Band bottom of a hexagonal array of quantum dots with space group P3̄m1

A particle in the infinite continuum has H = −∇²/(4π²) + V. The cell is spanned by two unit vectors 120° apart and a perpendicular one of length 1. With centres in fractional coordinates, V = −1.5 in balls of radius 0.24 centred at (1/3, 2/3, 0.15) and (2/3, 1/3, 0.85); and V = 0 elsewhere. Bound its least energy E₀.

Bounds are rounded outwards (lower ones down, upper ones up), and each term in a sum's upper bound is rounded up. Percentage widths come from the printed numbers.

The balls fill f = 2×(4π/3)×0.24³/(√3/2) ≈ 0.133728 of the cell. So ⟨V⟩ ≈ −0.20059, its variance is σ² ≈ 0.26065, and −1.5 ≤ E₀ ≤ −0.200. Wave vectors are listed in the reciprocal basis, so exp(2πi G·r) is periodic for integers G = (h, j, l), and |G|² = (4/3)[h² + hj + j² + 0.75l²]. The ground state is periodic, and every wave but the constant has kinetic energy t = |G|² ≥ 1. Temple's bound fails, since 1 − 1.5 doesn't exceed ⟨V⟩. Capping all those t at 1 lowers H to 1 + V minus the projector on the constant. So E is a lower bound if 1 + V − E is positive, with harmonic mean at least 1. At E = −0.763 that mean is 1/(0.133728/0.263 + 0.866272/1.763) ≈ 1.0002.

The Fourier coefficients are V(G) = V f F S, where F = 3(sin x − x cos x)/x³ at x = 2π|G| × radius, and S is the mean of exp(−2πi G·r) over the centres. Let w sum |V(G)|² over a set of equivalent G, so that by Parseval the w total σ². Off the constant, H ≥ t − 1.5, so by the Schur complement any E below −0.5 with Σ w/(t − 1.5 − E) ≤ ⟨V⟩ − E is a lower bound. Try E = −0.582, with F and w calculated from unrounded values:

G | count | t | x | F | S | w | w/(t − 0.918) ≤
(0, 0, 1) | 2 | 1 | 1.51 | 0.790 | 0.588 | 0.017366 | 0.2118
(1, 0, 0) | 6 | 4/3 | 1.74 | 0.728 | −0.5 | 0.03197 | 0.0770
(1, 0, 1) | 6 | 7/3 | 2.30 | 0.561 | −0.995 | 0.07506 | 0.0531
(0, 1, 1) | 6 | 7/3 | 2.30 | 0.561 | 0.407 | 0.01255 | 0.0089
(1, 1, 0) | 6 | 4 | 3.02 | 0.341 | 1 | 0.02806 | 0.0092
(0, 0, 2) | 2 | 4 | 3.02 | 0.341 | −0.309 | 0.000893 | 0.0003
(1, 1, 1) | 12 | 5 | 3.37 | 0.239 | 0.588 | 0.00953 | 0.0024
(2, 0, 0) | 6 | 16/3 | 3.48 | 0.209 | −0.5 | 0.002646 | 0.0006
(1, 0, 2) | 6 | 16/3 | 3.48 | 0.209 | −0.669 | 0.00474 | 0.0011
(0, 1, 2) | 6 | 16/3 | 3.48 | 0.209 | 0.978 | 0.0101 | 0.0023

The remaining 0.0677, or 26% of σ², has t ≥ 19/3 and adds at most 0.0126. The total, 0.3793, is under ⟨V⟩ − E ≥ 0.3814, so E₀ ≥ −0.582, which beats −0.763.

In real space, cut out a ball of radius 0.325 around each dot, with a free (Neumann) wall, which can only lower the energy. These don't overlap, and H ≥ 0 between them. At E = −0.687 the radial solution sin(qr)/r has q ≈ 5.665, no node, and u′/u ≈ −2.95 at r = 0.24. The outer solution, with decay rate 5.208 and no slope at the wall, has the lower value −2.96 there. Joined, they make a positive u with Hu ≥ Eu, so E₀ ≥ −0.687, which is no better than −0.582.

Now keep all waves below t = Λ, and write [g] for a function's matrix in them. Schur's bound subtracts ([V²] − [V]²)/(Λ − 1.5 − E) from [V]. Capping the kinetic energy at Λ replaces [V] by [1/(Λ + V − E)]⁻¹ − Λ + E, since a positive g is at least [1/g]⁻¹. Either way, E is a lower bound if t plus that matrix has no eigenvalue below E.

waves | Λ | Ritz (upper) | Schur | capped | width/(⟨V⟩ − E₀) | time
1 | 1 | −0.20 | −0.89 | −0.77 | 410% | 3 ms
21 | 4 | −0.301 | −0.395 | −0.373 | 52% | 4 ms
59 | 19/3 | −0.333 | −0.358 | −0.355 | 16% | 6 ms
145 | 12 | −0.3369 | −0.3462 | −0.3457 | 6.3% | 22 ms
405 | 25 | −0.3393 | −0.3420 | −0.3420 | 1.9% | 0.2 s
1057 | 44 | −0.3397 | −0.3409 | −0.3409 | 0.86% | 2.7 s

So −0.3409 ≤ E₀ ≤ −0.3397. The table's percentages take ⟨V⟩ − E₀ as 0.13911. From 145 waves on, the width falls about as Λ^−1.5. The Ritz state has kinetic energy 0.19, and 35% of its weight in the balls, which fill 13%.

Second-order perturbation theory has Σw/t ≈ 0.0174 + 0.0240 + 0.0322 + 0.0054 + 0.0070 + 0.0002 + 0.0019 + 0.0005 + 0.0009 + 0.0019, plus at most 0.0107. Its energy, in [−0.303, −0.291], is provably too high.

At other strengths:

V scaled by | ⟨V⟩ | capped, one wave | E₀ from 405 waves
−1 | 0.201 | 0.082 | [0.1338, 0.1348]
0.25 | −0.050 | −0.072 | [−0.0568, −0.0566]
1 | −0.201 | −0.763 | [−0.3420, −0.3393]
4 | −0.802 | −5.156 | [−3.485, −3.445]